Two-dimensional H in a cavity of radius 2.5 and in an electric field of 0.15, odd in x: a lower bound from the local energy, built term by term

An electron moves in the xz plane at distance r from a nucleus of charge 1 fixed at the origin. An electric field of 0.15 is parallel to z. A hard wall confines it to r ≤ 2.5. E is the lowest level that is odd in x. In atomic units
  H = −∇²/2 + V, with V = 3z/20 − 1/r.
A large variational calculation gives E ≈ 0.29458 (computed). The task is to prove a lower bound without a basis set.

The configurations are |z| ≤ r with r ≤ 2.5. The lowest state is unique and has no nodes beyond those that its symmetry forces, so it is χ times a function of r and z, where χ = x. As ∇²χ = 0, ∇²(χf) = χΔf, where Δf = ∇²f + 2∇χ·∇f/χ. Then
  |∇r|² = 1, |∇z|² = 1, ∇r·∇z = z/r, Δr = 3/r, Δz = 0.

The local energy of φ = χ exp(−S) is
  W = Hφ/φ = V + ΔS/2 − |∇S|²/2.
For any state ψ of this form, integration by parts gives ⟨ψ|H − W|ψ⟩ = ∫|∇ψ − ψ∇φ/φ|²/2 ≥ 0, so E ≥ inf W (Barta's inequality). Here S must be finite inside the region. It may have cusps, but no kink across a line, which would add a delta function to W. W is concave in the coefficients of S, so optimizing them is a convex problem with one constraint for each configuration, and only a few constraints are active. Adding a multiple of f to S changes W at the rate Δf/2 − ∇S·∇f. It can raise the best bound by at most its coefficient times the sum of these rates, weighted by the active constraints' Lagrange multipliers. Limits are for ε → 0⁺. Where W diverges, the constraint is that its leading coefficient is not negative, and the rates are those of that coefficient. The rates use the printed coefficients. Multipliers and optimized values are only computed. The multipliers add up to 1, apart from those where W diverges, and negligible ones are left out. “Proved” means that W ≥ the bound, with its denominators cleared, was verified rigorously for all configurations by Bernstein subdivision. Proved bounds are rounded down, and the gaps and their percentages come from the bounds and E as printed.

Start with S = αr + βz + γ ln(2.5 − r), for which
  W = (3α − 2)/(2r) − β²/2 + 3z/20 − 3γ/(2r(2.5 − r)) − γ/(2(2.5 − r)²) − (α − γ/(2.5 − r))²/2 − βz(α − γ/(2.5 − r))/r.
With γ = −1, β = 0.156 and α = 0.4, E ≥ 0.223 is proved, which leaves a gap of 0.072 to the computed E.
At the optimum, the active constraints are:
  (1) r = 1.36, z = −1.36 (along −z): multiplier 0.53
  (2) r = 1.13, z = 1.13 (along +z): multiplier 0.47
  (3) r = 2.5 − ε, z = ε (at the wall, at 90° to +z): ε²W → −γ²/2 − γ/2, multiplier 0.65
Constraint (1) lies on z = −r, where
  W = (3α − 2)/(2r) − 3r/20 − 3γ/(r(5 − 2r)) − 2γ/(5 − 2r)² − (α − β − 2γ/(5 − 2r))²/2.

Each new term comes from a scan of simple ones, with constants sized from the variational wave function. Every candidate in turn is added, with all the coefficients roughly optimized, and one is picked by how much of the gap it closes, with a penalty for a long Δf. The other candidates shown are sampled afterwards, favouring those that gain, but leaving out any that beat it or nearly tie. Pairs of the candidates shown are tried too, though some may be skipped. A pair is kept only if it looks clearly better than those tried that include the term picked and have no tiny coefficient. The search also tries dropping a term that it added earlier, or changing any constant in it. These tries are reported only when they are adopted.

Round 1. About 50 candidates are tried for a term δf, including these:
  f = ln(5 + r²), Δf = 8/(5 + r²) − 4r²/(5 + r²)².
  f = r²/(3 + r), Δf = 8/(3 + r) − 7r/(3 + r)² + 2r²/(3 + r)³.
  f = r³, Δf = 15r.
  f = r², Δf = 8.
  f = ln(5 + r² − z²), Δf = 6/(5 + r² − z²) − 4r²/(5 + r² − z²)² + 4z²/(5 + r² − z²)².
  f = ln(3 + r), Δf = 3/(r(3 + r)) − 1/(3 + r)².
  f = rz², Δf = 2r + 7z²/r.
With all the coefficients optimized again:
  f | rates at (1), (2), (3) | weighted sum | best δ | bound
  ln(5 + r²) | 0.060, 0.11, 0 | 0.084 | 0.35 | 0.252
  r²/(3 + r) | 0.099, 0.15, 0 | 0.12 | 0.28 | 0.256
  r³ | 4.0, 3.5, 0 | 3.8 | 0.015 | 0.252
  r² | 0.95, 1.1, 0 | 1.0 | 0.048 | 0.258
  ln(5 + r² − z²) | 0.6, 0.6, 0 | 0.6 | 0.0066 | 0.227
  ln(3 + r) | −0.030, −0.019, 0 | −0.025 | −1.4 | 0.260
  rz² | −0.10, 0.16, 0 | 0.022 | no gain (meaning under about 1% of what is left to gain)
Some of their pairs, including the one that looked best, as δf + ηg:
  f | g | best δ, η | bound
  r²/(3 + r) | r³ | 0.24, 0.0039 | 0.259
  ln(3 + r) | rz² | −1.4, −0.0013 | 0.262
  r³ | ln(5 + r² − z²) | 0.019, 0.070 | 0.269
  r³ | rz² | 0.015, −0.0046 | 0.263
Keep r³ and ln(5 + r² − z²), so that S = αr + βz + γ ln(2.5 − r) + δr³ + η ln(5 + r² − z²).
With η = 0.07, δ = 0.019, γ = −0.94, β = 0.128 and α = 0.3335, E ≥ 0.268 is proved, which leaves a gap of 0.027.
At the optimum, the active constraints are:
  (1) r = 1.23, z = −0.56 (at 117° to +z): multiplier 0.79
  (2) r = 0.48, z = 0.48 (along +z): multiplier 0.11
  (3) r = 2.17, z = 1.26 (at 55° to +z): multiplier 0.1
Constraint (2) lies on z = r, where
  W = (3α − 2)/(2r) + 3η/5 + 3(50δ + 1)r/20 − 3γ/(r(5 − 2r)) − 2γ/(5 − 2r)² − (α + β + 3δr² − 2γ/(5 − 2r))²/2.

Round 2. About 45 candidates are tried for a term ζf, including these:
  f = ln(1 + r), Δf = 3/(r(1 + r)) − 1/(1 + r)².
  f = r²z, Δf = 12z.
  f = r³z, Δf = 21rz.
  f = r²/(0.5 + r), Δf = 8/(0.5 + r) − 7r/(0.5 + r)² + 2r²/(0.5 + r)³.
With all the coefficients optimized again:
  f | rates at (1), (2), (3) | weighted sum | best ζ | bound
  ln(1 + r) | −0.0576, 1.25, −0.951 | −0.0031 | no gain
  r²z | −1.2, 2.2, −22 | −2.9 | −0.0038 | 0.2752
  r³z | −3.6, 2.0, −56 | −8.2 | −0.0017 | 0.2793
  r²/(0.5 + r) | 0.136, 1.88, −2.74 | 0.040 | no gain
Keep r³z, so that S = αr + βz + γ ln(2.5 − r) + δr³ + η ln(5 + r² − z²) + ζr³z.
With ζ = −0.0017, η = 0.04, δ = 0.015, γ = −0.99, β = 0.135 and α = 0.335, E ≥ 0.2786 is proved, which leaves a gap of 0.016.
At the optimum, the active constraints are:
  (1) r = 1.29, z = −0.5 (at 113° to +z): multiplier 0.66
  (2) r = 0.67, z = 0.67 (along +z): multiplier 0.25
  (3) r = 2.18, z = −0.28 (at 97° to +z): multiplier 0.09

Round 3. About 45 candidates are tried for a term κf, including these:
  f = ln(3 + r + z), Δf = 3/(r(3 + r + z)) − 2/(3 + r + z)² − 2z/(r(3 + r + z)²).
  f = r²/(0.5 + r).
  f = ln(2 + r²), Δf = 8/(2 + r²) − 4r²/(2 + r²)².
  f = z/(0.5 + r), Δf = 2z/(0.5 + r)³ − 5z/(r(0.5 + r)²).
With all the coefficients optimized again:
  f | rates at (1), (2), (3) | weighted sum | best κ | bound
  ln(3 + r + z) | 0.040, −0.065, −0.57 | −0.041 | −0.25 | 0.2864
  r²/(0.5 + r) | 0.0138, 1.14, −2.85 | 0.038 | 0.076 | 0.2810
  ln(2 + r²) | 0.0023, 0.92, −2.0 | 0.052 | 0.060 | 0.2806
  z/(0.5 + r) | 0.22, −1.8, 0.019 | −0.30 | −0.031 | 0.2827
Keep ln(3 + r + z), so that S = αr + βz + γ ln(2.5 − r) + δr³ + η ln(5 + r² − z²) + ζr³z + κ ln(3 + r + z).
With κ = −0.25, ζ = −0.003, η = 0.06, δ = 0.0134, γ = −0.99, β = 0.204 and α = 0.393, E ≥ 0.286 is proved, which leaves a gap of 0.0086.
At the optimum, the active constraints are:
  (1) r = 1.1, z = 0.19 (at 80° to +z): multiplier 0.65
  (2) r = 0.9, z = −0.9 (along −z): multiplier 0.22
  (3) r = 2.14, z = −0.19 (at 95° to +z): multiplier 0.13

Round 4. About 45 candidates are tried for a term νf, including these:
  f = r².
  f = ln(1 + r).
  f = z/(3 + r), Δf = 2z/(3 + r)³ − 5z/(r(3 + r)²).
  f = r²z², Δf = 2r² + 16z².
  f = r² − z², Δf = 6.
The rates are left out, because not all their weighted sums are reliable.
With all the coefficients optimized again:
  f | best ν | bound
  r² | 0.020 | 0.2909
  ln(1 + r) | −0.094 | 0.2908
  z/(3 + r) | 0.20 | 0.2890
  r²z² | 0.00020 | 0.2867
  r² − z² | −0.0040 | 0.2871
Keep r², so that S = αr + βz + γ ln(2.5 − r) + δr³ + η ln(5 + r² − z²) + ζr³z + κ ln(3 + r + z) + νr².
With ν = 0.02, κ = −0.21, ζ = −0.0028, η = 0.05, δ = 0.0087, γ = −0.9996, β = 0.1926 and α = 0.3508, E ≥ 0.2908 is proved, which leaves a gap of 0.0038.
At the optimum, the active constraints are:
  (1) r = 1.44, z = −0.02 (at 91° to +z): multiplier 0.371
  (2) r = 0.95, z = −0.95 (along −z): multiplier 0.24
  (3) r = 1.88, z = 0 (at 90° to +z): multiplier 0.21
  (4) r = 0.56, z = 0.56 (along +z): multiplier 0.17
  (5) r = 2.33, z = −1.37 (at 126° to +z): multiplier 0.009
  (6) r = 2.5 − ε, z = −ε (at the wall, at 90° to +z): ε²W → −γ²/2 − γ/2, multiplier 0.097

Round 5. Try other constants in the term ln(5 + r² − z²), written as ln(k + r² − z²):
  k = 1: 0.2908
  k = 2: 0.2919
  k = 10: 0.2892
  k = 30: 0.2878
Keep k = 2, so that S = αr + βz + γ ln(2.5 − r) + δr³ + η ln(2 + r² − z²) + ζr³z + κ ln(3 + r + z) + νr².
With ν = 0.025, κ = −0.23, ζ = −0.00277, η = 0.024, δ = 0.00804, γ = −0.9999, β = 0.1987 and α = 0.34645, E ≥ 0.2918 is proved, which leaves a gap of 0.0028.
At the optimum, the active constraints are:
  (1) r = 1.21, z = −0.73 (at 127° to +z): multiplier 0.47
  (2) r = 1.22, z = 0.33 (at 74° to +z): multiplier 0.27
  (3) r = 1.94, z = 0.94 (at 61° to +z): multiplier 0.14
  (4) r = 0.38, z = 0.38 (along +z): multiplier 0.09
  (5) r = 2.28, z = −1.89 (at 146° to +z): multiplier 0.03

Round 6. About 35 candidates are tried for a term τf, including these:
  f = z²/(3 + r)², Δf = 2/(3 + r)² − 14z²/(r(3 + r)³) + 6z²/(3 + r)⁴.
  f = rz².
  f = z/(1 + r), Δf = 2z/(1 + r)³ − 5z/(r(1 + r)²).
  f = z/(3 + r).
  f = z²/(0.5 + r), Δf = 2/(0.5 + r) − 7z²/(r(0.5 + r)²) + 2z²/(0.5 + r)³.
  f = rz, Δf = 5z/r.
One more from the sample is left out, because its weighted sum of rates is unreliable.
With all the coefficients optimized again:
  f | rates at (1), (2), (3), (4), (5) | weighted sum | best τ | bound
  z²/(3 + r)² | −0.011, 0.035, −0.042, −0.032, −0.34 | −0.015 | −0.078 | 0.29260
  rz² | 1.2, 1.0, −3.0, 1.3, −46 | −0.85 | −0.00045 | 0.29210
  z/(1 + r) | 0.34, −0.23, −0.27, −1.6, 0.52 | −0.069 | −0.034 | 0.29357
  z/(3 + r) | 0.166, −0.120, −0.201, −0.450, 0.507 | −0.0078 | −0.20 | 0.29284
  z²/(0.5 + r) | −0.12, 0.37, −0.40, −0.99, −3.5 | −0.21 | −0.0065 | 0.29280
  rz | −0.016, −0.29, −3.4, 1.8, 17 | 0.11 | no gain
Keep z/(1 + r), so that S = αr + βz + γ ln(2.5 − r) + δr³ + η ln(2 + r² − z²) + ζr³z + κ ln(3 + r + z) + νr² + τz/(1 + r).
With τ = −0.035, ν = 0.0384, κ = −0.082, ζ = −0.00264, η = 0.0084, δ = 0.00605, γ = −1, β = 0.1789 and α = 0.298, E ≥ 0.29354 is proved, which leaves a gap of 0.0010.

In all, S = 0.298r + 0.1789z − ln(2.5 − r) + 0.00605r³ + 0.0084 ln(2 + r² − z²) − 0.00264r³z − 0.082 ln(3 + r + z) + 0.0384r² − 0.035z/(1 + r)
gives E ≥ 0.29354. The gap is 1.5% of the first one. Optimized, all the terms give 0.29357, and leaving out one that was added earlier would give:
  without r³: 0.2857
  without ln(2 + r² − z²): 0.29292
  without r³z: 0.272
  without ln(3 + r + z): 0.29310
  without r²: 0.2883